An electron in a layer with an electric field: hypervirial bounds

In effective atomic units, H = −½ d²/dz² + 0.01z acts in the 1D continuum region 0 < z < 10, with ψ = 0 on both walls. The electric force is 0.01, towards the left wall. Use moments of the density to locate E, the lowest level, and its force on the wall at z = R = 10, meaning −∂E/∂R at fixed potential.

Bounds, including intermediate ones, are rounded outwards (lower ones down, upper ones up), and the e at which the search starts is rounded down. Gaps come from the printed numbers.

With z = 10x and e = 200E, u = ψ obeys −u″ + Qu = eu, where Q = 20x. Let ∫u² dx = 1 and w = u′(1)². For g(0) = 0, the commutator with g∂ + ∂g gives ⟨Dg⟩ = g(1)w, where Dg = ½g‴ + 2(e − Q)g′ − Q′g. So
  g = x: w = 2e − 60⟨x⟩
  g = x²: w = 4e⟨x⟩ − 100⟨x²⟩
  g = x³: w = 6e⟨x²⟩ + 3 − 140⟨x³⟩
  g = x⁴: w = 8e⟨x³⟩ + 12⟨x⟩ − 180⟨x⁴⟩
  g = x⁵: w = 10e⟨x⁴⟩ + 30⟨x²⟩ − 220⟨x⁵⟩
  g = x⁶: w = 12e⟨x⁵⟩ + 60⟨x³⟩ − 260⟨x⁶⟩
  g = x⁷: w = 14e⟨x⁶⟩ + 105⟨x⁴⟩ − 300⟨x⁷⟩
If Dg > 0 inside and g(1) ≤ 0, the two sides have opposite signs, so no level has that e. Dg is linear in e, so checking two energies excludes all between. The windows below are placed knowing the levels, from local-energy bounds.

Since 0.01z ≥ 0, and the lowest level without it is at least 0.04934, E ≥ 0.04934. The search therefore starts at e = 9.

g = x − 7x² + 9x³ − 4x⁴ has g(1) = −1 and
  Dg = e(2 − 28x + 54x² − 32x³) + 27 − 108x + 700x² − 1260x³ + 720x⁴.
At e = 9 that is 45 − 360x + 1186x² − 1548x³ + 720x⁴, which stays above 7.6 on 0 < x < 1, coming closest near x = 0.27.
At e = 12 that is 51 − 444x + 1348x² − 1644x³ + 720x⁴, which stays above 0.56 on 0 < x < 1, coming closest near x = 0.30.
This excludes 9 ≤ e ≤ 12.

g = 3x − 8x² − 21x³ + 77x⁴ − 78x⁵ + 27x⁶ has g(1) = 0 and
  Dg = e(6 − 32x − 126x² + 616x³ − 780x⁴ + 324x⁵) − 63 + 744x − 1540x² + 4560x³ − 13860x⁴ + 17160x⁵ − 7020x⁶.
At e = 12 that is 9 + 360x − 3052x² + 11952x³ − 23220x⁴ + 21048x⁵ − 7020x⁶, which stays above 1.5 on 0 < x < 1, coming closest near x = 0.71.
At e = 17 that is 39 + 200x − 3682x² + 15032x³ − 27120x⁴ + 22668x⁵ − 7020x⁶, which stays above 0.77 on 0 < x < 1, coming closest near x = 0.61.
This excludes 12 ≤ e ≤ 17.

g = 2x − 58x² + 225x³ − 256x⁴ − 14x⁵ + 173x⁶ − 72x⁷ has g(1) = 0 and
  Dg = e(4 − 232x + 1350x² − 2048x³ − 140x⁴ + 2076x⁵ − 1008x⁶) + 675 − 3192x + 5380x² − 21120x³ + 38520x⁴ + 3080x⁵ − 44980x⁶ + 21600x⁷.
At e = 28 that is 787 − 9688x + 43180x² − 78464x³ + 34600x⁴ + 61208x⁵ − 73204x⁶ + 21600x⁷, which stays above 0.8 on 0 < x < 1, coming closest near x = 0.64.
At e = 31 that is 799 − 10384x + 47230x² − 84608x³ + 34180x⁴ + 67436x⁵ − 76228x⁶ + 21600x⁷, which stays above 2.1 on 0 < x < 1, coming closest near x = 0.68.
This excludes 28 ≤ e ≤ 31.

Local-energy bounds show that the lowest level is the only one between e = 17 and 28, with the next Δ ≈ 30.2 higher. For each degree of g, linear programs extend chains of excluded windows inwards from those two values until the steps become small, each aimed part of the way to the known level and checked exactly. On what is left, any g with g(1) = 1 puts w between the extremes of Dg.
degree | new windows | e ≥ | e ≤ | gap/Δ | w ≥ | w ≤ | seconds
4 | 0 | 17 | 28 | 0.36 | 2 | 27 | 0.06
6 | 7 | 17.8 | 22.5 | 0.16 | 9.4 | 16.1 | 0.2
8 | 13 | 19.11 | 19.69 | 0.019 | 10.99 | 11.83 | 0.3
10 | 8 | 19.38 | 19.53 | 0.0050 | 11.39 | 11.60 | 0.3
12 | 19 | 19.4328 | 19.4353 | 8.3e-5 | 11.4584 | 11.4619 | 0.6
The best of these give 0.097164 ≤ E ≤ 0.097177, and the force w/(2R³) = w/2000 lies between 0.0057292 and 0.0057310.

The eigenfunction has e ≈ 19.43, ⟨x⟩ ≈ 0.4568 and ⟨x²⟩ ≈ 0.2405 (uncertified), so the first relation reads w ≈ 38.86 − 27.41 ≈ 11.5.